Squares of differential operators for a quartic dispersion

(a) On the line, with p = −i d/dx, let H = p⁴ + 2px²p + 3x⁴ + 6x². Enclose E₀, the infimum of ⟨H⟩.
(b) As in (a), with H = p⁴ + 2px²p + 4x⁴ + 6x².

Bounds are rounded outwards (lower ones down, upper ones up). Gaps and percentages come from the rounded numbers as printed.

(a) H is real, so take ψ real. Products are reduced by parts: ∫fψψ′ = −½∫f′ψ², ∫fψ′ψ″ = −½∫f′ψ′² and ∫fψψ″ = ∫(½f″ψ² − fψ′²).

The squares
  ‖ψ″ − x²ψ + (5/4)ψ‖² = ⟨p⁴ + 2px²p − (5/2)p² + x⁴ − (5/2)x² − 7/16⟩
  2‖x²ψ − (1/4)ψ‖² = ⟨2x⁴ − x² + 1/8⟩
  (5/2)‖ψ′ + (19/10)xψ‖² = ⟨(5/2)p² + (361/40)x² − 19/4⟩
  (19/40)‖xψ‖² = ⟨(19/40)x²⟩
add up to ⟨H − 81/16⟩, so E₀ ≥ 81/16 > 5.062.

Mixing xψ′ into the squares does better:
  ‖ψ″ + (17/10)x²ψ + (23/10)xψ′ + (7/5)ψ‖² = ⟨p⁴ + (189/100)px²p − (51/10)p² + (289/100)x⁴ − (697/100)x² + 107/50⟩
  (11/100)‖x²ψ + (9/11)xψ′ + (2/11)ψ‖² = ⟨(81/1100)px²p + (11/100)x⁴ − (23/100)x² − 7/550⟩
  (2/55)‖xψ′ + (7/4)ψ‖² = ⟨(2/55)px²p + 21/440⟩
  (51/10)‖ψ′ + (82/51)xψ‖² = ⟨(51/10)p² + (3362/255)x² − 41/5⟩
  (4/255)‖xψ‖² = ⟨(4/255)x²⟩
These add up to ⟨H − 241/40⟩, so E₀ ≥ 241/40 = 6.025.

The state e^(−3x²/4) has ⟨p⁴⟩ = 27/16, ⟨px²p⟩ = 3/4, ⟨x⁴⟩ = 1/3 and ⟨x²⟩ = 1/3, so E₀ ≤ 27/16 + 3/2 + 1 + 2 = 99/16 < 6.188.

So 6.025 ≤ E₀ ≤ 6.188, a gap of 3.2% of the height above the least value of H's Weyl symbol (5.14). Numerically (uncertified) E₀ ≈ 6.1420. On the same scale the lower bounds 5.062 and 6.025 miss it by 21% and 2.3%, and the upper by 0.89%.

(b) The squares
  ‖ψ″ − x²ψ + (5/4)ψ‖² = ⟨p⁴ + 2px²p − (5/2)p² + x⁴ − (5/2)x² − 7/16⟩
  3‖x²ψ − (1/4)ψ‖² = ⟨3x⁴ − (3/2)x² + 3/16⟩
  (5/2)‖ψ′ + 2xψ‖² = ⟨(5/2)p² + 10x² − 5⟩
add up to ⟨H − 21/4⟩, so E₀ ≥ 21/4 = 5.25.

Mixing xψ′ into the squares does better:
  ‖ψ″ + 2x²ψ + (39/16)xψ′ + (23/16)ψ‖² = ⟨p⁴ + (497/256)px²p − (85/16)p² + 4x⁴ − (71/8)x² + 41/16⟩
  (15/256)‖xψ′ + ψ‖² = ⟨(15/256)px²p⟩
  (85/16)‖ψ′ + (142/85)xψ‖² = ⟨(85/16)p² + (5041/340)x² − 71/8⟩
  (33/680)‖xψ‖² = ⟨(33/680)x²⟩
These add up to ⟨H − 101/16⟩, so E₀ ≥ 101/16 > 6.312.

The state e^(−3x²/4) has ⟨p⁴⟩ = 27/16, ⟨px²p⟩ = 3/4, ⟨x⁴⟩ = 1/3 and ⟨x²⟩ = 1/3, so E₀ ≤ 27/16 + 3/2 + 4/3 + 2 = 313/48 < 6.521.

So 6.312 ≤ E₀ ≤ 6.521, a gap of 3.9% of the height above the least value of H's Weyl symbol (5.42). Numerically (uncertified) E₀ ≈ 6.4161. On the same scale the lower bounds 5.250 and 6.312 miss it by 22% and 1.9%, and the upper by 1.9%.